Moment hierarchy for the spin-2 Heisenberg model on the pyrochlore lattice

Spins 2 sit on the infinite pyrochlore lattice (corner-sharing tetrahedra). Its 3D cell has four sites (A1 to A4), and A2(0,0,−1) is A2 shifted by (0,0,−1) cells. Each cell's twelve bonds are equivalent, with J = 1: A1–A2, A1–A2(0,0,−1), A1–A3, A1–A3(1,0,0), A1–A4, A1–A4(0,1,0), A2–A3, A2–A3(1,0,1), A2–A4, A2–A4(0,1,1), A3–A4, A3–A4(−1,1,0).
H = Σ J Sᵢ·Sⱼ counts each bond once, with ħ = 1. Bound the ground-state energy per site, e.

Bounds and proved ranges are rounded outwards (lower ends down, upper ends up), and a tiny safety margin can shift even round values. Gaps and percentages come from the printed numbers.

Let c be the mean of ⟨S·S⟩ over the bonds. Then e = 3c. Adding angular momenta shows 6c ≥ −12 on a tetrahedron (A1, A2, A3, A4). Multiplying by 0.5 gives e ≥ −6.0000.

Any state bounds e from above. These repeat a unit along the given cell vectors, perhaps with commuting or disjoint gates on top, so that interval arithmetic can evaluate them on the infinite lattice.
optimized unit | repeated by | e ≤
four unentangled spins | (1,0,0) (0,1,0) (0,0,1) | −4 + 10⁻⁶
four spins with 12 commuting gates exp(−iθSᶻSᶻ), one a bond, in local axes | (1,0,0) (0,1,0) (0,0,1) | −4.6891
one 4-site cluster | (1,0,0) (0,1,0) (0,0,1) | −4.4065
two 4-site clusters joined by four 2-site gates | (1,0,0) (0,1,2) (0,1,0) | −4.7955

The matrix ⟨P†Q⟩ over any list of operators is positive semidefinite in every state. A ground state averaged over symmetries keeps its energy, so entries can be equated under translations and 48 point operations, and many vanish or coincide by spin symmetries and time reversal. Optimizing over the remaining entries, or moments, is a semidefinite program, whose dual certificate is verified in interval arithmetic. The list is centred on A1, with 1 included, and reach is the sum of an operator's sites' distances from the centre, in bonds. For example, with A1, A2, A3 as sites 0 to 2, the matrix's real part, summed over components, includes
P \ Q | S₀ | S₁ | S₂ | iS₀×S₁ | iS₀×S₂
S₀ | 6 | c | c | −c | −c
S₁ | c | 6 | c | c | 0
S₂ | c | c | 6 | 0 | c
iS₀×S₁ | −c | c | 0 | 36 − c − ⟨(S₀·S₁)²⟩ | 6c − Re⟨(S₀·S₁)(S₀·S₂)⟩
iS₀×S₂ | −c | 0 | c | 6c − Re⟨(S₀·S₁)(S₀·S₂)⟩ | 36 − c − ⟨(S₀·S₂)²⟩

rung | operators added (how many) | moments | e ≥ | relative gap to −4.7955 | seconds
1 | Sᵢ to reach 1 (7) | 3 | −6.0001 | 25% | <0.1
2 | Sᵢ to reach 3 (73) | 37 | −6.0001 | 25% | <0.1
3 | Sᵢ·Sⱼ on bonds to reach 6 (168) | 211 | −6.0001 | 25% | 0.2
4 | Sᵢ×Sⱼ on bonds to reach 5 (102) | 421 | −5.3817 | 12% | 1
5 | rank-2 SᵢSⱼ on bonds to reach 6 (168) | 535 | −5.3817 | 12% | 2
6 | products of spins two steps apart to reach 2 (81) | 1103 | −5.3617 | 12% | 3
7 | three-spin products to reach 2 (60) | 1236 | −5.2197 | 8.8% | 4
8 | Sᵢ·Sⱼ on bonds to reach 8 (360); rank-2 SᵢSⱼ on bonds to reach 8 (360); products of spins two steps apart to reach 3 (189); three-spin products to reach 5 (356) | 5417 | −5.1755 | 7.9% | 100
Rank 2 is the symmetric traceless part of the tensor product, and pairs two steps apart get all three products. Three-spin products live on connected triples, as Sᵢ(Sⱼ·Sₖ) and Sᵢ·(Sⱼ×Sₖ). A * marks a valid bound from a solve that stopped short. Here and below, a list inherits the bound of any list that it contains, where that is higher than its own solve gave.

Starting from rung 7's −5.2197, each group of operators is either dropped or extended by one shell, and the extensions' gains were used to choose rung 8:
operators | e ≥ if dropped | next reach (how many) | moments | e ≥ if extended
Sᵢ | −5.3390 | 4 (151) | 1513 | −5.2196
Sᵢ·Sⱼ on bonds | −5.2648* | 7 (270) | 1454 | −5.2189
Sᵢ×Sⱼ on bonds | −5.4017 | 6 (168) | 1236 | −5.2196
rank-2 SᵢSⱼ on bonds | −5.2201 | 7 (270) | 1887 | −5.2197*
products of spins two steps apart | −5.2223 | 3 (189) | 1663 | −5.2176
three-spin products | −5.3617 | 3 (140) | 1539 | −5.1777

Rung 8 raises the −6.0000 worked out above to −5.1755, with a separate certificate that isn't printed. So −5.1755 ≤ e ≤ −4.7955, which is 0.7955 to 1.1755 below the unentangled state's −4. Minimizing and maximizing a mean under rung 7 and e ≤ −4.7955 bounds it too.
symmetry-averaged mean | rung 8, uncertified | proved range
S·S on A1–A2(1,0,0) (2 steps) | 0.485 | −1.312 to 1.677
S·S on A1–A1(1,0,0) (2 steps) | 0.484 | −1.993 to 3.847
S·S on A1–A1(1,−1,0) (3 steps) | −0.233 | ≥ −2.556
S·S on A1–A2(1,−1,0) (3 steps) | −0.111 | −1.771 to 1.722
S·S on A1–A1(1,1,1) (4 steps) | 0.092 | ≥ −4.977